The order of the levels of a Woods–Saxon model of the neutrons in ³⁴Si

In the continuum in three dimensions, H = −21∇² + V(r), in MeV and fm, with V(r) = −45/(1 + e^(1.5(r − 4.1))). The spin–orbit term −0.7(ℓ·s)V′/r is added. The parameters are round model values. A level's label starts with its number of radial nodes plus one. In what order do the bound levels come, as 20 spin-½ particles fill them, and how short a proof does each step have?

Bounds are rounded outwards (lower ones down, upper ones up), and each staircase's heights away from the curve that it bounds, sometimes with an extra margin. Gaps between levels come from the printed numbers.

At a fixed energy ε, the reduced radial function obeys w″ = Qw, with Q = ℓ(ℓ + 1)/r² + (U − ε)/21 and U the whole potential. By Sturm's theorem its zeros count the sector's levels below ε, and raising Q can only remove zeros. So a staircase above Q can prove that one level is below ε, and a staircase below Q that the next is above. The table lists consecutive levels from a validated integration, with the running number of states. It then gives the gap to the next level, between the middles of their intervals and relative to the lower one's binding energy, a separating ε, and the fewest steps found for the two staircases, with at most 60 each and round radii.

level | E between | states | gap | ε | steps
1s1/2 | −32.12 and −32.11 | 2 | 30% | −29 | 5 + 2
1p3/2 | −22.52 and −22.51 | 6 | 12% | −21 | 21 + 22
1p1/2 | −19.80 and −19.79 | 8 | 37% | −16 | 10 + 6
1d5/2 | −12.46 and −12.45 | 14 | 26% | −11 | 23 + 11
2s1/2 | −9.165 and −9.164 | 16 | 21% | −8.2 | 23 + 27
1d3/2 | −7.232 and −7.231 | 20 | 68% | −5 | 14 + 8
1f7/2 | −2.341 and −2.340 | 28 | 66% | −1.6 | 38 + 47
2p3/2 | −0.8016 and −0.8015 | 32 | – | – | –
In this model the 20 particles close the 1d3/2 shell, at least 4.89 below 1f7/2.

Three of these pairs of staircases are written out below. On a step of height ±k², let a be k times its length. Then y = w′/w becomes k(y + k tanh a)/(k + y tanh a) for +k², and k(y − k tan a)/(k + y tan a) for −k². w starts at zero, and the last step adds a zero if it's entered with y < −k. A wall is an infinitely high step, which starts w at zero or ends the count. Each row gives the radius where a step ends, its height (proved in interval arithmetic), a, the new y and the zeros so far. The proof itself uses unrounded a and y.

For 1p1/2 < −16, ℓ = 1 and ℓ·s = −1, and a staircase above Q must give at least one zero:
r | height | a | y | zeros
0.54 | wall | – | ∞ | 0
1 | 5.508 | 1.080 | 2.959 | 0
1.45 | 0.661 | 0.3659 | 1.426 | 0
1.9 | −0.362 | 0.2707 | 0.7594 | 0
3 | −0.71 | 0.9269 | −0.1650 | 0
3.4 | −0.525 | 0.2898 | −0.4089 | 0
3.8 | −0.267 | 0.2067 | −0.6201 | 0
4.3 | 0.087 | 0.1475 | −0.8335 | 0
5.2 | 0.55 | 0.6675 | −1.164 | 0
∞ | 0.788 | – | k ≈ 0.8877 | 1

For 1d5/2 > −16, ℓ = 2 and ℓ·s = 1, and a staircase below Q must give no zeros:
r | height | a | y | zeros
1.5 | 1.299 | 1.710 | 1.217 | 0
2.15 | −0.025 | 0.1028 | 0.6693 | 0
3.9 | −0.474 | 1.205 | −0.3187 | 0
4.4 | −0.216 | 0.2324 | −0.5118 | 0
5.1 | 0.115 | 0.2374 | −0.6674 | 0
∞ | 0.535 | – | k ≈ 0.7314 | 0

For 1d5/2 < −11, ℓ = 2 and ℓ·s = 1, and a staircase above Q must give at least one zero:
r | height | a | y | zeros
0.67 | wall | – | ∞ | 0
1.05 | 11.741 | 1.302 | 3.974 | 0
1.3 | 3.824 | 0.4889 | 2.530 | 0
1.5 | 1.938 | 0.2784 | 1.947 | 0
1.7 | 1.061 | 0.2060 | 1.558 | 0
1.9 | 0.48 | 0.1386 | 1.263 | 0
2.1 | 0.079 | 0.05621 | 1.021 | 0
2.25 | −0.205 | 0.06792 | 0.8584 | 0
2.4 | −0.363 | 0.09037 | 0.7119 | 0
2.6 | −0.485 | 0.1393 | 0.5373 | 0
2.8 | −0.601 | 0.1550 | 0.3754 | 0
3.4 | −0.671 | 0.4915 | −0.05064 | 0
3.6 | −0.604 | 0.1554 | −0.1742 | 0
3.8 | −0.509 | 0.1427 | −0.2868 | 0
4 | −0.392 | 0.1252 | −0.3879 | 0
4.2 | −0.26 | 0.1020 | −0.4773 | 0
4.4 | −0.122 | 0.06986 | −0.5548 | 0
4.6 | 0.014 | 0.02366 | −0.6208 | 0
4.8 | 0.139 | 0.07457 | −0.6770 | 0
5.1 | 0.298 | 0.1638 | −0.7367 | 0
5.5 | 0.449 | 0.2680 | −0.7881 | 0
11 | 0.617 | 4.320 | 0.9761 | 1
∞ | 0.574 | – | k ≈ 0.7576 | 1

For 2s1/2 > −11, ℓ = 0 and ℓ·s = 0, and a staircase below Q must give at most one zero:
r | height | a | y | zeros
3 | −1.62 | 3.818 | 1.584 | 1
3.4 | −1.28 | 0.4525 | 0.6153 | 1
3.7 | −1.07 | 0.3103 | 0.2382 | 1
3.9 | −0.86 | 0.1855 | 0.06122 | 1
4.1 | −0.71 | 0.1685 | −0.08114 | 1
4.3 | −0.55 | 0.1483 | −0.1951 | 1
4.6 | −0.39 | 0.1873 | −0.3333 | 1
4.9 | −0.17 | 0.1237 | −0.4275 | 1
5.4 | 0.02 | 0.07071 | −0.5308 | 1
6.2 | 0.25 | 0.4000 | −0.5712 | 1
∞ | 0.43 | – | k ≈ 0.6557 | 1

For 1d3/2 < −5, ℓ = 2 and ℓ·s = −3/2, and a staircase above Q must give at least one zero:
r | height | a | y | zeros
0.77 | wall | – | ∞ | 0
1.2 | 8.259 | 1.236 | 3.404 | 0
1.5 | 2.325 | 0.4574 | 2.075 | 0
1.8 | 0.849 | 0.2764 | 1.446 | 0
2.05 | 0.069 | 0.06567 | 1.075 | 0
2.3 | −0.312 | 0.1396 | 0.7842 | 0
2.55 | −0.548 | 0.1851 | 0.5388 | 0
3.3 | −0.675 | 0.6162 | −0.02938 | 0
3.6 | −0.55 | 0.2225 | −0.1989 | 0
3.9 | −0.386 | 0.1864 | −0.3364 | 0
4.2 | −0.213 | 0.1385 | −0.4460 | 0
4.6 | −0.005 | 0.02828 | −0.5454 | 0
5.2 | 0.203 | 0.2703 | −0.6266 | 0
∞ | 0.34 | – | k ≈ 0.5831 | 1

For 1f7/2 > −5, ℓ = 3 and ℓ·s = 3/2, and a staircase below Q must give no zeros:
r | height | a | y | zeros
1.8 | 1.808 | 2.420 | 1.366 | 0
2.3 | 0.412 | 0.3209 | 0.9426 | 0
2.75 | −0.195 | 0.1987 | 0.5971 | 0
4.1 | −0.505 | 0.9594 | −0.1895 | 0
4.4 | −0.326 | 0.1713 | −0.3058 | 0
4.8 | −0.159 | 0.1595 | −0.4220 | 0
5.2 | 0.068 | 0.1043 | −0.4748 | 0
∞ | 0.238 | – | k ≈ 0.4879 | 0